15 repelling beads joined by 30 springs into a circulant graph

Classical beads a to o move in a plane. Each of the springs ab, ac, ad, ao, bc, bn, bo, cd, ce, de, df, ef, eg, fg, fh, gh, gi, hi, hj, ij, ik, jk, jl, kl, km, lm, ln, mn, mo, no has the energy r²/2, and each of the 105 pairs of beads adds 1/r, r being their distance. Springs can cross. Enclose the lowest energy E₀.

Bounds are rounded outwards (lower ones down, upper ones up), the best c down, and energies in other dimensions up. Unless stated otherwise, gaps come from the printed bounds, and shares of the gap are rounded so that they add up.

For any w > 0, 1/r ≥ m(w) − wr²/2 with m = (3/2)w^(1/3), and equality at w = 1/r³. Giving each pair a weight w leaves Σ m(w) plus a quadratic form in the positions, with the matrix Ω = L − L(w), where L is the springs' graph Laplacian and L(w) that of the weights. So Ω ⪰ 0 proves E₀ ≥ Σ m(w).

Equal weights. The degrees are 4, 4, 4, 4, 4, 4, 4, 4, 4, 4, 4, 4, 4, 4, 4, and det(λ − L) = λ(λ − 5)⁴(λ − 6)²(λ⁴ − 14λ³ + 66λ² − 119λ + 61)². Its lowest nonzero root, 0.8346, must cover the eigenvalue 15w of L(w), so w = 0.05564 and E₀ ≥ 60.12.

Paths. There are 30, 30, 30, 15 pairs at graph distances D = 1, 2, 3, 4. Try w = c/D³. By Cauchy–Schwarz a pair's r² is at most D times the sum of r² along a shortest path, so it loads each spring there by c/D², shared equally among such paths. The loads, divided by c, are
ad ao bc bn ce df eg fh gi hj ik jl km ln mo: 1 + 3/4 + 5/9 + (16/5)/16 = 2.5056
ab ac bo cd de ef fg gh hi ij jk kl lm mn no: 1 + 1/4 + 1/9 + (4/5)/16 = 1.4111
Loads up to 1 keep Ω ⪰ 0, so c ≈ 0.3991. The unrounded c gives m ≈ 1.1044, 0.5522, 0.3681, 0.2761 and E₀ ≥ 64.88. Testing Ω directly allows c = 0.5247, for 71.07.

Free weights. E is convex in the Gram matrix of the beads, so its minimum in 14 dimensions is easy to find, and its unrounded distances give the best w, here rounded down.
pairs | D | r | w | m | r in 2D
ab ac bo cd de ef fg gh hi ij jk kl lm mn no | 1 | 1.035 | 0.9 | 1.4482 | 0.83–0.92
ad ao bc bn ce df eg fh gi hj ik jl km ln mo | 1 | 1.496 | 0.298 | 1.0019 | 1.38–1.75
ae an bd bm cf co dg eh fi gj hk il jm kn lo | 2 | 2.254 | 0.0873 | 0.6654 | 2.09–2.53
af am be bl cg cn dh do ei fj gk hl im jn ko | 2 | 2.735 | 0.0488 | 0.5481 | 2.52–3.20
ag al bf bk ch cm di dn ej eo fk gl hm in jo | 3 | 3.228 | 0.0297 | 0.4645 | 3.02–3.75
ah ak bg bj ci cl dj dm ek en fl fo gm hn io | 3 | 3.506 | 0.0232 | 0.4278 | 3.23–4.10
ai aj bh bi cj ck dk dl el em fm fn gn go ho | 4 | 3.678 | 0.02 | 0.4072 | 3.38–4.29
Ω has the diagonal 1.186, 1.186, 1.186, 1.186, 1.186, 1.186, 1.186, 1.186, 1.186, 1.186, 1.186, 1.186, 1.186, 1.186, 1.186, and exact elimination finds only the positive pivots 1.19, 1.18, 0.749, 0.743, 0.553, 0.546, 0.402, 0.394, 0.242, 0.230, 0.03, 0.03, 0.01, 0.006. So E₀ ≥ 74.44. Weights of 14 digits (0.02 s) give 74.48, and with the best of 150 descents in 2D,
74.48 ≤ E₀ ≤ 75.54.

Relative to the upper bound, the gap is 20% with equal weights, 14% with paths, 5.9% with the best c and 1.4% with free weights. The relaxed optimum spans 4 dimensions (numerically), with Σx² = 25.1, 25.1, 0.935, 0.935 along its principal axes. The trial has Σx² = 29.0, 28.5. Of the gap, from unrounded values, 14.8% is the quadratic form Ω, and the tangents lose 85.2%, led by the rows of ab (39.1%), ad (19.8%) and af (9.3%). The best energies found in 1D (109.03) and in 3D (74.71) obey the same bound.